Rydberg blockade on a 16-site patch of the maple-leaf lattice, at detuning Δ = −1

16 atoms sit on a triangular grid of spacing 1 (dots are empty):
 .   .   1   2   .
   3   4   5   6
 7   8   .   9  10
  11  12  13  14
 .   .  15  16   .
A radius of 1.9 blockades 50 pairs. No such pair may be doubly excited. In units of half the Rabi frequency, H = −Σ σˣᵢ − Δk on the allowed configurations, where k counts excited atoms and Δ = −1. Bound the lowest energy E₀.

Bounds, including those on Hψ/ψ, ⟨k⟩ and the cliques' levels, are rounded outwards (lower ones down, upper ones up). Widths come from the printed bounds.

Keeping the blockade only inside the cliques {1,2,4,5}, {3,7,8,11}, {6,9,10,14}, {12,13,15,16} enlarges the space, which can only lower the energy. Each clique is then a superatom whose drive grows as √size, with lowest level −(−1 + √(1 + 4×4))/2 > −1.562, so E₀ ≥ −4×1.562 = −6.248.

Off-diagonal elements are ≤ 0, so E₀ ≥ min Hψ/ψ for any ψ > 0 (Barta). The N(k) configurations with k excitations leave at most F(k) atoms free to be excited. Take ψ = 0.39ᵏ. Then Hψ/ψ (last column) is lowest for an excited set that leaves the most free:
k | N | such a set | its free atoms | F | −k/0.39 + k − 0.39F ≥
0 | 1 | {} | {1…16} | 16 | −6.24
1 | 16 | {1} | {7…16} | 10 | −5.47
2 | 70 | {2,10} | {3,7,8,11,12,15,16} | 7 | −5.86
3 | 87 | {2,10,16} | {3,7,8,11} | 4 | −6.26
4 | 20 | {1,7,9,15} | {} | 0 | −6.26
So this ψ gives E₀ ≥ −6.26. From above, ψ = 0.35ᵏ weights the rows by N×0.1225ᵏ ≈ 1, 1.96, 1.05, 0.160, 0.00450. The unrounded weights give ⟨k⟩ ≥ 1.091, so E₀ ≤ −(−1 + 2/0.35)⟨k⟩ ≤ −5.14.

Now let ψ be any function of k. Barta gives E₀ ≥ −5.83 if every ratio r(k) = ψ(k+1)/ψ(k) has F(k)r(k) ≤ 5.83 + k − k/r(k−1). Rounding each down:
  r(0) = 5.83/16 → 0.364
  r(1) = (5.83 + 1 − 1/0.364)/10 → 0.408
  r(2) = (5.83 + 2 − 2/0.408)/7 → 0.418
  r(3) = (5.83 + 3 − 3/0.418)/4 → 0.413
and finally 5.83 + 4 − 4/0.413 ≈ 0.14 ≥ 0. This is a tridiagonal eigenproblem with squared off-diagonals (k+1)F(k) = 16, 20, 21, 16. Rayleigh's upper bound replaces F(k) by its mean (k+1)N(k+1)/N(k), giving 16, 2²×70/16 ≈ 17.5, 3²×87/70 ≈ 11.2, 4²×20/87 ≈ 3.68.

Barta's and Rayleigh's bounds, each optimized separately, with parameters counted after symmetry and widths relative to the 5.2091 that driving provably gains:
  ψ(k), from the two tridiagonal eigenvalues (4 parameters): [−5.8242, −5.1605], 13%
  a factor per excited atom (10 parameters): [−6.2463, −5.1963], 20%
  × a function of k (13 parameters): [−5.4901, −5.2020], 5.5%
  × a factor per free atom (23 parameters): [−5.2424, −5.2089], 0.64%
  × pair factors at distance 2 in the blockade graph (48 parameters, 0.1 s): [−5.2182, −5.2091], 0.17%
  eigenvector (all 194 configurations): [−5.2092, −5.2091]

Elsewhere ψ(k) gives [−3.15, −3.01] at Δ = −4, [−7.55, −6.40] at Δ = 0, [−12.66, −10.41] at Δ = 2 and [−80.79, −80.18] at Δ = 20. For large Δ the ends approach −4Δ − 16/Δ and −4Δ − 3.68/Δ.